Checking a proposed bound for six Pauli strings on two qubits

Each site has a spin ½ with Pauli matrices X, Y, Z, and a string is a product of these. A bound on the lowest eigenvalue E₀ is claimed by adding the numbered lines. Is the proof sound, and is the claim true?
  (a) H = 3Z₁ − 3Y₁ + Y₂ + 2X₁X₂ + X₁Z₂ − Z₁Y₂
    (1) 3Z₁ − 3Y₁ + 2X₁X₂ + X₁Z₂ ≥ −3, as when one string is ±1 the rest have mean 0
    (2) Y₂ ≥ −1
    (3) −Z₁Y₂ ≥ −1
    Claim: E₀ ≥ −5
  (b) H = Z₁ − Y₁ + Y₂ + X₁X₂ + X₁Z₂ − Z₁Y₂
    (1) Z₁ − Y₁ + X₁X₂ + X₁Z₂ ≥ −2, as these anticommute
    (2) Y₂ ≥ −1
    (3) −Z₁Y₂ ≥ −1
    Claim: E₀ ≥ −4
  (c) H = −2Z₁ + Y₁ − Y₂ + 2X₁X₂ + X₁Z₂ − Z₁Y₂
    (1) −2Z₁ + Y₁ + 2X₁X₂ + X₁Z₂ ≥ −√10, as these anticommute
    (2) −Y₂ ≥ −1
    (3) −Z₁Y₂ ≥ −1
    Claim: E₀ ≥ −2 − √10

Proved bounds are rounded outwards (lower ones down, upper ones up). Percentages come from the rounded numbers as printed.

(a) Line by line:
(1) (3Z₁ − 3Y₁ + 2X₁X₂ + X₁Z₂)² = 23, so the minimum is −√23, not −3. It is reached where no one string is ±1.
(2) (Y₂)² = 1, so the minimum is −1.
(3) (−Z₁Y₂)² = 1, so the minimum is −1.
The left sides add up to H. With line (1) corrected, the argument proves only E₀ ≥ −√23 − 1 − 1 = −2 − √23 ≥ −6.7959, against the claimed −5.

For an upper bound, take the state (unnormalized, with Z = 1 on ↑):
  (1 + i)|↑↑⟩ + (4 + i)|↑↓⟩ − 7|↓↑⟩ + 7i|↓↓⟩ on sites 1 and 2, with ⟨Y₁⟩ = 70/117, ⟨Z₁⟩ = −79/117, ⟨Y₂⟩ = −8/9, ⟨X₁X₂⟩ = −14/39, ⟨X₁Z₂⟩ = −28/117, ⟨Z₁Y₂⟩ = 92/117
This gives ⟨H⟩ = 3·(−79/117) − 3·(70/117) − 8/9 + 2·(−14/39) − 28/117 − 92/117 = −755/117 ≤ −6.4529. That is below the claimed bound, so the claim is false.

Hence −6.7959 ≤ E₀ ≤ −6.4529, a gap of 5.3% of the trial energy's depth below the spectrum's mean (at 0). Numerically (uncertified) E₀ ≈ −6.4772, so the lower bound has 93% of the slack.

(b) Line by line:
(1) (Z₁ − Y₁ + X₁X₂ + X₁Z₂)² = 4, so the minimum is −2.
(2) (Y₂)² = 1, so the minimum is −1.
(3) (−Z₁Y₂)² = 1, so the minimum is −1.
The left sides add up to H. So the proof is sound, and E₀ ≥ −4.

For an upper bound, take the state:
  |↑↑⟩ + (2 + i)|↑↓⟩ − 5|↓↑⟩ + 5i|↓↓⟩ on sites 1 and 2, with ⟨Y₁⟩ = 5/14, ⟨Z₁⟩ = −11/14, ⟨Y₂⟩ = −6/7, ⟨X₁X₂⟩ = ⟨X₁Z₂⟩ = −5/14, ⟨Z₁Y₂⟩ = 13/14
This gives ⟨H⟩ = −11/14 − 5/14 − 6/7 − 5/14 − 5/14 − 13/14 = −51/14 ≤ −3.6428.

Hence −4 ≤ E₀ ≤ −3.6428, a gap of 9.8% of the trial energy's depth below the spectrum's mean (at 0). Numerically E₀ ≈ −3.6458, so the lower bound has over 99% of the slack.

(c) Line by line:
(1) (−2Z₁ + Y₁ + 2X₁X₂ + X₁Z₂)² = 10, so the minimum is −√10.
(2) (−Y₂)² = 1, so the minimum is −1.
(3) (−Z₁Y₂)² = 1, so the minimum is −1.
The left sides add up to H. So the proof is sound, and E₀ ≥ −2 − √10 ≥ −5.1623.

For an upper bound, take the state:
  7|↑↑⟩ + 7i|↑↓⟩ + (−1 − 3i)|↓↑⟩ + (−1 + i)|↓↓⟩ on sites 1 and 2, with ⟨Y₁⟩ = ⟨X₁Z₂⟩ = −14/55, ⟨Z₁⟩ = 43/55, ⟨Y₂⟩ = 9/11, ⟨X₁X₂⟩ = −28/55, ⟨Z₁Y₂⟩ = 53/55
This gives ⟨H⟩ = −2·(43/55) − 14/55 − 9/11 + 2·(−28/55) − 14/55 − 53/55 = −268/55 ≤ −4.8727.

Hence −5.1623 ≤ E₀ ≤ −4.8727, a gap of 5.9% of the trial energy's depth below the spectrum's mean (at 0). Numerically E₀ ≈ −4.8730, so the lower bound has over 99% of the slack.